Gap of a valence-bond solid of spins 3, 5/2 and 7/2

An infinite chain repeats the sites A, B, C, of spins 3, 5/2, 7/2. H = Σhᵢ has P(9/2) + P(11/2) on AB, 3P(4) + 3P(5) + 3P(6) on BC and 2P(7/2) + 2P(9/2) + 2P(11/2) + 2P(13/2) on CA, where P(J) projects two neighbours on total spin J. Bound the bulk gap Δ.

All bounds are rounded outwards (lower ones down, upper ones up). The percentage width comes from the printed bounds, as does the percentage after “at least”, which is rounded down.

The ground state Ω has n = 2, 3, 4 spin-½ singlets on AB, BC, CA, which caps J at 7/2, 3, 5/2, and is unique by the AKLT argument. With x = Sᵢ·Sᵢ₊₁:
AB: J = 1/2, 3/2, 5/2, 7/2, 9/2, 11/2 has x = −10, −17/2, −6, −5/2, 2, 15/2, so h = −(x + 10)(2x + 17)(x + 6)(2x + 5)(4x − 33)/453600
BC: J = 1, 2, 3, 4, 5, 6 has x = −45/4, −37/4, −25/4, −9/4, 11/4, 35/4, so h = (4x + 45)(4x + 37)(4x + 25)(4x − 21)(4x − 31)/6451200
CA: J = 1/2, 3/2, 5/2, 7/2, 9/2, 11/2, 13/2 has x = −27/2, −12, −19/2, −6, −3/2, 4, 21/2, so h = −(2x + 27)(x + 12)(2x + 19)(2x³ − 29x² + 93x − 126)/680400

Upper bounds. The single mode ΣuᵢSᵢᶻΩ is orthogonal to Ω. Sᵢᶻ raises a bond's total spin J by at most 1, so the bond costs K|uᵢ − uᵢ₊₁|², with K the product of the top J's probability, the mean squared matrix element and the first penalty. Correlations are ⟨SᵢᶻSⱼᶻ⟩ = (Sᵢ+1)(Sⱼ+1)/3 times −n/(n+2) for each bond between.
bond | J: probability | squared element | K | −n/(n+2)
AB | 1/2: 1/5, 3/2: 8/25, 5/2: 54/175, 7/2: 6/35 | 7/2 → 9/2: 55/54 | 11/63 | −1/2
BC | 1: 2/5, 2: 2/5, 3: 1/5 | 3 → 4: 165/112 | 99/112 | −3/5
CA | 1/2: 5/14, 3/2: 3/7, 5/2: 3/14 | 5/2 → 7/2: 44/21 | 44/49 | −2/3
For uᵢ = (−1)ⁱ a cell has energy 13805/1764 and squared norm 115/2, so Δ ≤ 0.137. Multiplying uᵢ by 5, 4, −2 on A, B, C changes these to 5049/196 and 495/2, so Δ ≤ 51/490. Optimizing a plane wave that alters Ω's matrix-product tensors on 1, 2 sites (35, 211 parameters, 0.1 s) gives Δ ≤ 0.104, 0.0695 at a phase per cell of π. On 1 site, waves with Sᶻ = 0, 1, 2 give 0.104, 0.104, 0.325.

On three sites the penalized spins of the two bonds overlap by 6j symbols. The lowest sectors of h₁ + h₂ with several states in which both bonds can be penalized:
sites | total spin | bond spins | overlaps | least nonzero level
ABC | 3 | 9/2,11/2 × 4,5,6 | [[74√3/231,43√22/924,√910/924], [√195/77,√1430/924,√14/924]] | 0.5265
ABC | 4 | 9/2,11/2 × 4,5,6 | [[6√65/77,109√110/2772,5√70/396], [5√273/231,5√462/924,√6/132]] | (E − 3)(16464E⁴ − 131712E³ + 326760E² − 253344E + 42757) = 0, E = 0.2318
ABC | 5 | 9/2,11/2 × 4,5,6 | [[29√210/924,√385/33,5√10/66], [5√6/22,5√11/66,√14/66]] | (E − 3)(2016E⁴ − 16128E³ + 38340E² − 24336E + 1183) = 0, E = 0.05293
ABC | 6 | 9/2,11/2 × 4,5,6 | [[−√6/132,3√22/22,√210/33], [2√15/11,2√55/33,√21/33]] | (E − 3)(E − 4)(24E² − 96E + 49) = 0, E = (24 − √282)/12
BCA | 1 | 4 × 7/2 | [[√5/7]] | 11/7
BCA | 2 | 4,5 × 7/2,9/2 | [[17√15/105,√30/21], [8√10/105,√5/42]] | 4802E⁴ − 48020E³ + 162631E² − 212905E + 82764 = 0, E = 0.6635
BCA | 3 | 4,5,6 × 7/2,9/2,11/2 | [[13√330/462,74√3/231,√195/77], [5√5/21,43√22/924,√1430/924], [√1001/231,√910/924,√14/924]] | 0.1154
BCA | 4 | 4,5,6 × 7/2,9/2,11/2,13/2 | [[−43√30/2310,179√15/1155,17√105/385,√42/66], [47√2145/3465,101√4290/13860,167√30030/180180,√3003/2574], [√1365/99,√2730/396,7√390/5148,√39/2574]] | 0.8899
CAB | 2 | 7/2,9/2 × 9/2,11/2 | [[47√22/462,√(8/693)], [10√11/231,√77/462]] | 6174E⁴ − 37044E³ + 77049E² − 64449E + 18271 = 0, E = 0.6224
CAB | 3 | 7/2,9/2,11/2 × 9/2,11/2 | [[2√110/33,4√286/231], [85/231,5√65/462], [5√65/462,1/77]] | 0.2665
CAB | 4 | 7/2,9/2,11/2,13/2 × 9/2,11/2 | [[38√78/693,4√910/231], [65√39/693,5√455/462], [277√273/18018,√65/143], [√2730/1287,√26/858]] | (E − 2)²(378E² − 1134E + 715)(882E² − 2646E + 143) = 0, E = (63 − √3683)/42
CAB | 5 | 7/2,9/2,11/2,13/2 × 9/2,11/2 | [[−√182/462,2√130/33], [20/33,5√35/66], [31√182/858,2√130/143], [√390/143,√546/858]] | (E − 2)²(E − 3)(126E² − 378E + 169) = 0, E = (63 − √1603)/42
Over all sectors, listed or not, the nonzero levels are at least 0.0529 on ABC; 0.1153 on BCA; 0.055 on CAB. As H² ≥ Σ(hᵢ + hᵢ₊₁)² − Σhᵢ², and h² is at most its largest weight times h, H² ≥ γH holds with γ, set by BC, equal to 0.0529 + 0.1153 − 3, which is not positive.

Lower bounds. Let εₘ be the least nonzero level of m consecutive terms with open ends. Terms more than 1 apart commute, so their products are ≥ 0, and ‖h‖ ≤ 3. Squaring the block and adding its translates, as Knabe did, then gives Δ ≥ (mεₘ − 3)/(m − 1), which no length below makes positive. More flexibly, a semidefinite program makes Σᵢⱼhᵢhⱼ/(m − |i − j|) − γΣhᵢ/m + Y⊗1 − 1⊗Y ≥ 0 on the block, where Y acts on the excited states of m − 1 terms, within each total spin. Over all translates Y cancels and only distant products are missing, so H² ≥ γH and Δ ≥ γ.
m | largest matrix | εₘ ≥ | its total spin and sites | unknowns in Y | γ | seconds
2 | 6 | 0.0529 | 5, ABC | 9 | fails (≈ −1.6) | 0.1
3 | 34 | 0.0462 | 3/2, CABC | 252 | fails (≈ −0.19) | 0.6
4 | 198 | 0.0661 | 9/2, ABCAB | 8119 | 0.0276 | 124

What mattered at m = 4. Each version of that inequality is limited by a worst block state (uncertified), whose products at distance 0, 1, … add up to about the best γ, in units of its energy. With Y = 0 it has 28, 55, 15, 2% of its energy on successive terms, whereas Y forces equal shares, on average over where the block starts.
version | % of its energy in the leading parts of h | products by distance | γ
Y = 0 | CA(7/2): 37, BC(4): 23, CA(9/2): 17, AB(9/2): 12, the rest: 11 | 2.162, −2.909, 0.293, 0.004 | none
no products beyond distance 1 | CA(7/2): 23, AB(9/2): 22, BC(4): 20, CA(9/2): 15, the rest: 20 | 2.013, −2.536 | none
full | AB(9/2): 39, CA(7/2): 24, BC(4): 17, CA(9/2): 8, the rest: 12 | 1.7731, −2.0314, 0.2756, 0.0104 | 0.0276

So 0.0276 ≤ Δ ≤ 0.0695, a width of 60% of the upper bound. The bound from the best explicit u above is too high by at least 49%.